A donor in a prolate valley and a magnetic field

The masses along x, y and z are 1, 1 and 10. In effective atomic units H = ½(p_x + A_x)² + ½(p_y + A_y)² + 0.05p_z² − 1/r, with A = 0.025(−y, x, 0) for a field B = 0.05. Enclose E, the second level with L_z = m = −2 and odd parity under z → −z, in the 3D continuum.

Bounds are rounded outwards (lower ones down, upper ones up). Gaps and percentages come from the printed numbers.

Without the attraction the spectrum starts at E₀ = 0.025, the lowest Landau level.

Lowering every inverse mass to 0.1 and dropping the harmonic term leaves a Coulomb level with n = 5, so E ≥ −1/(2·0.1·5²) − 0.05 ≥ −0.25000.

To prove E ≥ ε, show that H − ε has at most one negative eigenvalue. For a share t of the kinetic energy, write H − ε = [t(p² + λ²)/2 − 1/r] + W. The bracket is diagonal in the Sturmians, which are Coulomb functions with the common exponent λ and ⟨1/r⟩ = 1. Its entries are tλn − 1, with n = radial nodes + ℓ + 1, so only the first few are negative. W is a sum of squares ‖Xψ‖². Projecting each Xψ on a few Sturmians can only lower it, and leaves a finite matrix (Bazley–Fox).

Take t = 0.1, λ = 1.7 and ε = −0.12701, so that W = 0.45|p_x − ip_y − 0.025i(x − iy)|² + 0.00003125(x² + y²) + 0.00001 in this sector, where |X|² means X†X. Drop the last term, which is positive. Let c₁ to c₈ be ψ's coefficients on (nℓ) = 4f, 5f, 6f, 6h, 7f, 7h, 8f, 8h. The bracket is nonnegative on all others, and on these it gives
  −0.32c₁² − 0.15c₂² + 0.02c₃² + 0.02c₄² + 0.19c₅² + 0.19c₆² + 0.36c₇² + 0.36c₈².
Projected on n ≤ 6, the term in |p_x − ip_y − 0.025i(x − iy)|² adds
  1.848(c₁ + 0.3478c₂ − 0.1726c₃ + 0.4029c₄ − 0.09049c₅ + 0.1189c₆ + 0.002366c₇ − 0.002572c₈)²
  + 1.673(c₂ + 0.08075c₃ − 0.02282c₄ − 0.3155c₅ + 0.4159c₆ + 0.007890c₇ − 0.008578c₈)².
The term in x² + y² adds
  3.816e-4(c₁ − (3√2/4)c₂ + (1/2)c₃ − (√5/5)c₄ − (√30/60)c₅ + (√15/30)c₆)²
  + 5.248e-4(c₂ − √2 c₃ + (4√10/55)c₄ + (√15/5)c₅ − (√30/11)c₆ − 0.1557c₇ + 0.1693c₈)²
  + 2.726e-4(c₃ − 1.351c₅ + (2√330/75)c₇)²
  + 3.123e-4(c₄ − (41√3/90)c₆ + (√78/45)c₈)²
  + 8.396e-5(c₅ − (2√11/11)c₇)²
  + 2.150e-4(c₆ − (√26/13)c₈)².
The sum has the diagonal 1.53, 1.75, 0.0874, 0.321, 0.373, 0.506, 0.360, 0.360. Eliminating c₈ down to c₁ gives the pivots 0.360, 0.360, 0.506, 0.259, 0.309, 0.028, 0.322, −0.228. With only one negative pivot, E ≥ −0.12701.

Now every square is projected on n ≤ N + 1 and ℓ ≤ max ℓ + 1. The upper bound is Rayleigh–Ritz's on n ≤ N, with its own λ, and both are checked in interval arithmetic.
N | max ℓ | functions | λ | t | lower | upper | gap/binding | seconds, given λ
5 | 4 | 2 | 1.6 | 0.099 | −0.123 | −0.020 | 1.3 | 0.08
6 | 5 | 4 | 1.5 | 0.094 | −0.090 | −0.045 | 0.56 | 0.06
8 | 7 | 9 | 1.2 | 0.099 | −0.0622 | −0.0518 | 0.13 | 0.1
10 | 9 | 16 | 1.2 | 0.099 | −0.05680 | −0.0547 | 0.026 | 0.08
13 | 12 | 30 | 1.2 | 0.099 | −0.05602 | −0.05561 | 0.0051 | 0.1
17 | 16 | 56 | 1.2 | 0.099 | −0.0559198 | −0.055903 | 2.1e-4 | 0.1
23 | 20 | 108 | 1.2 | 0.099 | −0.055916873 | −0.05591633 | 6.7e-6 | 0.2
31 | 24 | 198 | 1.2 | 0.099 | −0.055916791 | −0.055916774 | 2.1e-7 | 0.2
The binding energy obeys 0.080916774 ≤ E₀ − E ≤ 0.080916791, and relative gaps use its lower end. The earlier lower bounds fall short of the best upper one by 240% (heaviest mass) and 88% (the worked projection).

At N = 17 and ε = −0.0559198, W = 0.4505|p_x − ip_y − 0.025i(x − iy)|² + 0.0000309375(x² + y²) + 0.0005p_z² + 0.0022148. Without the term in |p_x − ip_y − 0.025i(x − iy)|², the bound is −0.19; without x² + y², the bound is −0.0584; without p_z², the bound is −0.05609.

Keeping only the lowest angular momenta, at N = 17 and the same λ, with t searched afresh:
max ℓ | its weight in ψ at N = 31 (uncertified) | lower | upper
3 | 0.5515 | none found | −0.0255
5 | 0.2403 | −0.081 | −0.0462
7 | 0.1495 | −0.0609 | −0.0523
9 | 0.0460 | −0.05656 | −0.0547
11 | 0.0103 | −0.05603 | −0.05562

The best Ritz function's moments (uncertified) are ⟨1/r⟩ ≈ 0.109, ⟨x² + y²⟩ ≈ 77.4, ⟨z²⟩ ≈ 35.4, ⟨p_x² + p_y²⟩ ≈ 0.124 and ⟨p_z²⟩ ≈ 0.334.

Other levels, bounded the same way:
sector | level | lower | upper | level − E ≥ | ≤
m = 0, even in z | 1 | −0.922112 | −0.922090 | −0.866196 | −0.866173
m = 0, odd in z | 1 | −0.394545 | −0.394535 | −0.338629 | −0.338618
m = −1, even in z | 1 | −0.194126 | −0.194124 | −0.138210 | −0.138207
m = −2, odd in z | 1 | −0.080014 | −0.080013 | −0.024098 | −0.024096

Varying B:
B | E₀ | binding at least | at most
0.015 | 0.0075 | 0.056827 | 0.056830
0.035 | 0.0175 | 0.072169 | 0.072171
0.05 | 0.025 | 0.080916 | 0.080917
0.07 | 0.035 | 0.090565 | 0.090567